Barta's rule for the Hubbard model on two triangles that share a side

The bonds ⟨ij⟩ are 1–2, 1–3, 2–3, 2–4, 3–4. N electrons hop with amplitude −t, and a doubly occupied site costs U. Does Barta's rule, that E₀ ≥ min Hψ/ψ for positive ψ, apply to the lowest level E₀ of the sector named? Enclose that level.
  (a) N = 5; t = 1; U = −4; Sᶻ = 1/2; even under the site swap (1 4)(2 3) and even under the site swap (1 4)
  (b) N = 5; t = 1; U = 1 on sites 1, 4 and −2 elsewhere; Sᶻ = 1/2; odd under the site swap (1 4)(2 3) and odd under the site swap (1 4)
  (c) N = 5; t = 2 on 2–3 and 1 elsewhere; U = 2 on sites 1, 4 and 3 elsewhere; Sᶻ = 1/2; even under the site swap (1 4)(2 3) and even under the site swap (1 4)

Bounds are rounded outwards (lower ones down, upper ones up). Percentages come from the rounded numbers as printed.

(a) Label an empty site 0 and a full one 2, and order the creation operators by site, ↑ before ↓. A symmetry relabels them, and reordering gives a sign. The amplitudes (with their weights) are ψ₁ on 22↑0 (4), ψ₂ on 220↑ (4), ψ₃ on 2↑↓↑ (4), ψ₄ on 2↑02 (2), ψ₅ on ↑220 (2), ψ₆ on ↑2↑↓ (4). Configurations unrelated to these vanish in this sector. The weight w counts the configurations that share an amplitude, up to a sign. H is symmetric for the squared norm Σ wψ², and ⟨H⟩ = Σ wψ(Hψ)/Σ wψ². Now
  (Hψ)₁ = −7ψ₁ − ψ₂ + ψ₃ + ψ₅
  (Hψ)₂ = −ψ₁ − 8ψ₂ − 2ψ₃ + ψ₄ − ψ₆
  (Hψ)₃ = ψ₁ − 2ψ₂ − 4ψ₃ + ψ₄ + ψ₆
  (Hψ)₄ = 2ψ₂ + 2ψ₃ − 9ψ₄
  (Hψ)₅ = 2ψ₁ − 8ψ₅ − 2ψ₆
  (Hψ)₆ = −ψ₂ + ψ₃ − ψ₅ − 3ψ₆
The rule needs every off-diagonal element of H to be negative or zero. Around ψ₂ → ψ₁ → ψ₃ → ψ₂ the elements are −1, 1, −2. An odd number are positive, and changing the signs of amplitudes keeps the elements' product. So they cannot all be made negative, and the rule does not apply.

For an upper bound, ψ = (−1, −6, −3, 10, 0, 0) has Hψ = (10, 65, 33, −108, −2, 3) and ⟨H⟩ = (−40 − 1560 − 396 − 2160)/(4 + 144 + 36 + 200) = −1039/96 ≤ −10.8229. Yet (1, 3, 1, 3, 1, 1) goes to (−8, −25, −5, −19, −8, −6), from which the rule would give the false E₀ ≥ −25/3.

Making every off-diagonal element negative can only lower E₀, as replacing ψ by |ψ| shows, and then the rule holds. That matrix maps (4, 7, 4, 9, 4, 2) to (−43, −79, −45, −103, −44, −21), so E₀ ≥ −103/9 ≥ −11.4445. Completing squares keeps the signs:
  ⟨ψ|H + 11|ψ⟩ = 4(ψ₂ + ψ₃ + ψ₄)² + (2/3)(2ψ₁ + 3ψ₅ − 2ψ₆)² + 2(−ψ₁ + 2ψ₂ − 3ψ₃ − ψ₆)² + (2/3)(−ψ₁ + 3ψ₃ − ψ₆)² + (32/3)ψ₁² + (80/3)ψ₆² ≥ 0,
so E₀ ≥ −11.

Hence −11 ≤ E₀ ≤ −10.8229, a gap of 6.3% of the trial energy's depth below the best unsymmetrized configuration (at −8). Numerically (uncertified) E₀ ≈ −10.8388, so the lower bound has 91% of the slack.

(b) The amplitudes (with their weights) are ψ₁ on 22↑0 (4), ψ₂ on 220↑ (4), ψ₃ on 2↑↓↑ (4), ψ₄ on ↑220 (2), ψ₅ on ↑2↑↓ (4), ψ₆ on ↑2↓↑ (2). Now
  (Hψ)₁ = −ψ₂ + ψ₃ + ψ₄
  (Hψ)₂ = −ψ₁ − ψ₂ − 2ψ₃ + ψ₅ − ψ₆
  (Hψ)₃ = ψ₁ − 2ψ₂ + ψ₃ − ψ₅ + ψ₆
  (Hψ)₄ = 2ψ₁ − 4ψ₄ − 2ψ₅ + 2ψ₆
  (Hψ)₅ = ψ₂ − ψ₃ − ψ₄ − ψ₅
  (Hψ)₆ = −2ψ₂ + 2ψ₃ + 2ψ₄ − ψ₆
Around ψ₂ → ψ₁ → ψ₃ → ψ₂ the elements are −1, 1, −2, so again the rule does not apply.

For an upper bound, ψ = (−2, −2, 1, 11, 3, −6) has Hψ = (14, 11, −6, −66, −17, 34) and ⟨H⟩ = (−112 − 88 − 24 − 1452 − 204 − 408)/(16 + 16 + 4 + 242 + 36 + 72) = −1144/193 ≤ −5.9274. Yet (1, 2, 1, 1, 1, 1) goes to (0, −5, −2, −2, −1, −1), from which the rule would give the false E₀ ≥ −5/2.

With its off-diagonal elements made negative, H maps (3, 4, 3, 12, 4, 7) to (−19, −24, −19, −76, −23, −45), so E₀ ≥ −45/7 ≥ −6.4286. Better,
  ⟨ψ|H + 6|ψ⟩ = 4(ψ₁ + ψ₄ − ψ₅ + ψ₆)² + (2/3)(−2ψ₁ − 2ψ₂ + 2ψ₃ + 2ψ₅ + 3ψ₆)² + (10/3)(ψ₁ + ψ₂ − ψ₃ + 2ψ₅)² + (2/7)(7ψ₁ − 5ψ₂ + 5ψ₃)² + (3/7)(4ψ₂ + 3ψ₃)² + 11ψ₃² ≥ 0,
so E₀ ≥ −6.

Hence −6 ≤ E₀ ≤ −5.9274, a gap of 3.8% of the trial energy's depth below the best unsymmetrized configuration (at −4). Numerically E₀ ≈ −5.9423, so the lower bound has 79% of the slack.

(c) The amplitudes (with their weights) are ψ₁ on 22↑0 (4), ψ₂ on 220↑ (4), ψ₃ on 2↑↓↑ (4), ψ₄ on 2↑02 (2), ψ₅ on ↑220 (2), ψ₆ on ↑2↑↓ (4). Now
  (Hψ)₁ = 7ψ₁ − ψ₂ + ψ₃ + ψ₅
  (Hψ)₂ = −ψ₁ + 5ψ₂ − 4ψ₃ + ψ₄ − ψ₆
  (Hψ)₃ = ψ₁ − 4ψ₂ + 2ψ₃ + ψ₄ + ψ₆
  (Hψ)₄ = 2ψ₂ + 2ψ₃ + 2ψ₄
  (Hψ)₅ = 2ψ₁ + 6ψ₅ − 2ψ₆
  (Hψ)₆ = −ψ₂ + ψ₃ − ψ₅ + 5ψ₆
Around ψ₂ → ψ₁ → ψ₃ → ψ₂ the elements are −1, 1, −4, so again the rule does not apply.

For an upper bound, ψ = (0, 5, 7, −6, 0, 0) has Hψ = (2, −9, −12, 12, 0, 2) and ⟨H⟩ = (−180 − 336 − 144)/(100 + 196 + 72) = −165/92 ≤ −1.7934. Yet (1, 1, 1, 3, 1, 1) goes to (8, 2, 3, 10, 6, 4), from which the rule would give the false E₀ ≥ 2.

With its off-diagonal elements made negative, H maps (3, 8, 11, 9, 2, 3) to (0, −19, −25, −20, 0, −6), so E₀ ≥ −19/8 = −2.375. Better,
  ⟨ψ|H + 2|ψ⟩ = 2(ψ₂ + ψ₃ + 2ψ₄)² + (ψ₁ + 4ψ₅ − ψ₆)² + (2/7)(2ψ₁ − 9ψ₂ + 7ψ₃ + 2ψ₆)² + (4/35)(2ψ₁ + 5ψ₂ + 2ψ₆)² + (1/635)(−3ψ₁ + 127ψ₆)² + (4240/127)ψ₁² ≥ 0,
so E₀ ≥ −2.

Hence −2 ≤ E₀ ≤ −1.7934, a gap of 5.4% of the trial energy's depth below the best unsymmetrized configuration (at 2). Numerically E₀ ≈ −1.8068, so the lower bound has 94% of the slack.